Temple's inequality for a linear rotor in an axial field

(a) A linear rotor has H = L² + V with V = −cos θ + cos²θ, in units of its rotational constant. E₀ is its lowest energy with L_z = 1. Enclose E₀ from the mean and variance of H in simple states, with a proved bound on the next level.
(b) As in (a), with V = −cos θ + 9 cos²θ.

Bounds are rounded outwards (lower ones down, upper ones up), ρ is rounded down, and energy variances are rounded up. Gaps and percentages come from the rounded numbers as printed.

(a) Writing ψ = f(θ) sin θ e^(iϕ) turns H into −∇² + V on f, where ∇²f = f″ + 3f′ cot θ, with weight sin³θ, and V gains the constant 2. With c = cos θ ∈ [−1, 1] and the constant 2 included, V = c² − c + 2.

Let E₁ be the next level in this sector. Without V, level n is n(n + 3). Since
  V − 7/4 = c² − c + 1/4 = (c − 1/2)² ≥ 0
min–max gives E₁ ≥ 4 + 7/4 = 23/4.

If E₁ ≥ ρ, then (H − E₀)(H − ρ) ≥ 0, so a state of mean energy η < ρ and variance σ² gives Temple's bounds η − σ²/(ρ − η) ≤ E₀ ≤ η. Take ρ = 23/4.

For f = 1 + c/5, (H − 2)f = c³/5 + 4c²/5 − c/5. Averaging over the normalized measure, ⟨cⁿ⁺²⟩/⟨cⁿ⟩ = (n + 1)/(n + 5) and odd moments vanish, so ⟨c²⟩ = 1/5, ⟨c⁴⟩ = 3/35 and ⟨c⁶⟩ = 1/21. Then
  ‖f‖² = ⟨c²/25 + 2c/5 + 1⟩ = 1/125 + 1 = 126/125
  (f, (H − 2)f) = ⟨c⁴/25 + 9c³/25 + 19c²/25 − c/5⟩ = 3/875 + 19/125 = 136/875
  ‖(H − 2)f‖² = ⟨c⁶/25 + 8c⁵/25 + 14c⁴/25 − 8c³/25 + c²/25⟩ = 1/525 + 6/125 + 1/125 = 152/2625
so η = 2 + (136/875)/(126/125) = 950/441 and σ² = (152/2625)/(126/125) − (68/441)² < 0.0337. Thus E₀ ≥ 950/441 − 0.0337/(23/4 − 950/441) > 2.1448.

So 2.1448 ≤ E₀ ≤ 2.1542, a gap of 0.39% of the height above the bottom of the well (2.40). Numerically (uncertified) E₀ ≈ 2.15058. On the same scale the lower bound misses it by 0.24%, and the upper by 0.15%. With the numerical E₁ ≈ 6.432 for ρ, this state would give about 2.14632 (uncertified).

(b) With c = cos θ ∈ [−1, 1] and the constant 2 included, V = 9c² − c + 2.

Without V, level n is n(n + 3). Since
  V − 71/36 = 9c² − c + 1/36 = 9(c − 1/18)² ≥ 0
min–max gives E₁ ≥ 4 + 71/36 = 215/36.

Take ρ = 59/10.

For f = 1, (H − 2)f = 9c² − c. Averaging over the normalized measure, ⟨cⁿ⁺²⟩/⟨cⁿ⟩ = (n + 1)/(n + 5) and odd moments vanish, so ⟨c²⟩ = 1/5 and ⟨c⁴⟩ = 3/35. Then
  (f, (H − 2)f) = ⟨9c² − c⟩ = 9/5
  ‖(H − 2)f‖² = ⟨81c⁴ − 18c³ + c²⟩ = 243/35 + 1/5 = 50/7
so η = 2 + 9/5 = 19/5 and σ² = 50/7 − (9/5)² = 683/175. Thus E₀ ≥ 19/5 − (683/175)/(59/10 − 19/5) = 1427/735 > 1.9414.

For f = 1 + c/10 − 3c²/5, (H − 3)f = −27c⁴/5 + 3c³/2 + 7c²/2 − 7c/10 + 1/5. With ⟨c⁶⟩ = 1/21 and ⟨c⁸⟩ = 1/33 as well,
  ‖f‖² = ⟨9c⁴/25 − 3c³/25 − 119c²/100 + c/5 + 1⟩ = 27/875 − 119/500 + 1 = 111/140
  (f, (H − 3)f) = ⟨81c⁶/25 − 36c⁵/25 − 147c⁴/20 + 227c³/100 + 331c²/100 − 17c/25 + 1/5⟩ = 27/175 − 63/100 + 331/500 + 1/5 = 338/875
  ‖(H − 3)f‖² = ⟨729c⁸/25 − 81c⁷/5 − 711c⁶/20 + 903c⁵/50 + 799c⁴/100 − 43c³/10 + 189c²/100 − 7c/25 + 1/25⟩ = 243/275 − 237/140 + 2397/3500 + 189/500 + 1/25 = 323/1100
so η = 3 + (338/875)/(111/140) = 9677/2775 and σ² = (323/1100)/(111/140) − (1352/2775)² < 0.133. Thus E₀ ≥ 9677/2775 − 0.133/(59/10 − 9677/2775) > 3.4320.

So 3.4320 ≤ E₀ ≤ 3.4873, a gap of 1.6% of the height above the bottom of the well (3.51). Numerically (uncertified) E₀ ≈ 3.48150. On the same scale the lower bounds 1.9414 and 3.4320 miss it by 44% and 1.4%, and the upper bounds 3.8000 and 3.4873 by 9.1% and 0.17%. With the numerical E₁ ≈ 9.546 for ρ, the last state would give about 3.46526 (uncertified).